Two equal rooms joined by two doors

The hard box 0 < x < 16, 0 < y < 8 has a thin hard wall at x = 8, open for 0 < y < 1 and 6 < y < 8. Bound the lowest levels of the continuum −∇².

Bounds, including those on the lowest level's shift, are rounded outwards (lower ones down, upper ones up). Gaps and the shift come from the printed numbers.

Without the wall, the first levels are 5π²/256 = 0.1928 and π²/32 = 0.30842514. With the doors shut, the first is π²/32 = 0.30842514. At energy E, the mode sin qy with q = mπ/8 has κ = √(q² − E), and with unit value at the wall and zero at both ends, its slope drops there by D = 2κ coth 8κ.

Weinstein's method lowers the levels by relaxing ψ = 0 on the wall to the single condition ∫gψ dy = 0. Take g = 1 on (1, 1.25), 5 on (1.25, 5.75) and 12 on (5.75, 6), so that G = ∫g sin qy dy = [cos(q) + 4 cos(5q/4) + 7 cos(23q/4) − 12 cos(6q)]/q. At E = 0.305:

m | κ | D | G | G²/D ≤
1 | 0.388314i | −22.13 | 21.635 | −21.15
2 | 0.5584 | 1.117 | 1.991 | 3.55
3 | 1.0406 | 2.081 | −1.305 | 0.82
4 | 1.4705 | 2.941 | 2.548 | 2.21
5 | 1.884 | 3.768 | −5.056 | 6.79
6 | 2.2906 | 4.581 | −0.315 | 0.03
7 | 2.693 | 5.386 | −1.176 | 0.26
8 | 3.0927 | 6.185 | −3.463 | 1.94
9 | 3.491 | 6.982 | 2.005 | 0.58
10 | 3.888 | 7.776 | −1.463 | 0.28

The later terms add at most 3.87, for a total of at most −0.82. A negative total means that the constraint removes the one level below E, so λ₁ ≥ 0.305. From above, let ψ solve −∇²ψ = Eψ in each room. Across the doors it is piecewise linear, with 0 at the ends and 1 at 0.5, 6 at 6.5 and 5 at 7. Its transform is F = [4 sin(q/2) − 2 sin(q) − 12 sin(6q) + 14 sin(13q/2) + 3 sin(7q)]/q². At E = 0.307:

m | κ | D | F | F²D ≤
1 | 0.39088033i | −53.73 | 2.9553 | −469.2
2 | 0.5566 | 1.114 | −4.765 | 25.3
3 | 1.0397 | 2.079 | 6.0464 | 76.1
4 | 1.470 | 2.940 | −4.892 | 70.4
5 | 1.8837 | 3.767 | 4.012 | 60.7
6 | 2.290 | 4.580 | −1.168 | 6.3
7 | 2.6925 | 5.385 | 0.152 | 0.2
8 | 3.0923 | 6.185 | 1.824 | 20.6
9 | 3.4906 | 6.981 | −1.328 | 12.4
10 | 3.8877 | 7.775 | 1.594 | 19.8

The later terms add at most 29.8, for a total of at most −147.6. This has the sign of ∫|∇ψ|² − Eψ², so λ₁ ≤ 0.307. With several functions of each kind the sums become matrices, whose negative eigenvalues count the levels. The first row below starts afresh, with a constant g on each piece of wall and a single hat function in each door, and later rows subdivide these, most finely near the wall's tips. Levels that the first row already fixes to within 0.05% are left out.

functions g, ψ | λ₁ | λ₃ | λ₄ | λ₁'s gap/shift | time
1, 2 | 0.3035 to 0.3069 | 0.644 to 0.759 | 0.7647 to 0.7704 | 137% | 0.1 s
6, 5 | 0.30570 to 0.30613 | 0.7497 to 0.7533 | 0.7688 to 0.7701 | 17% | 0.2 s
12, 11 | 0.305898 to 0.305991 | 0.7514 to 0.7523 | 0.7697 to 0.7700 | 3.8% | 0.3 s
24, 25 | 0.3059411 to 0.3059507 | 0.7518 to 0.7520 | 0.7698 to 0.7699 | 0.39% | 0.4 s

The shift of λ₁ from the shut room is 0.002474 to 0.002485, and the table divides by the first. This shift is also the splitting from the lowest odd state, since that ignores the doors.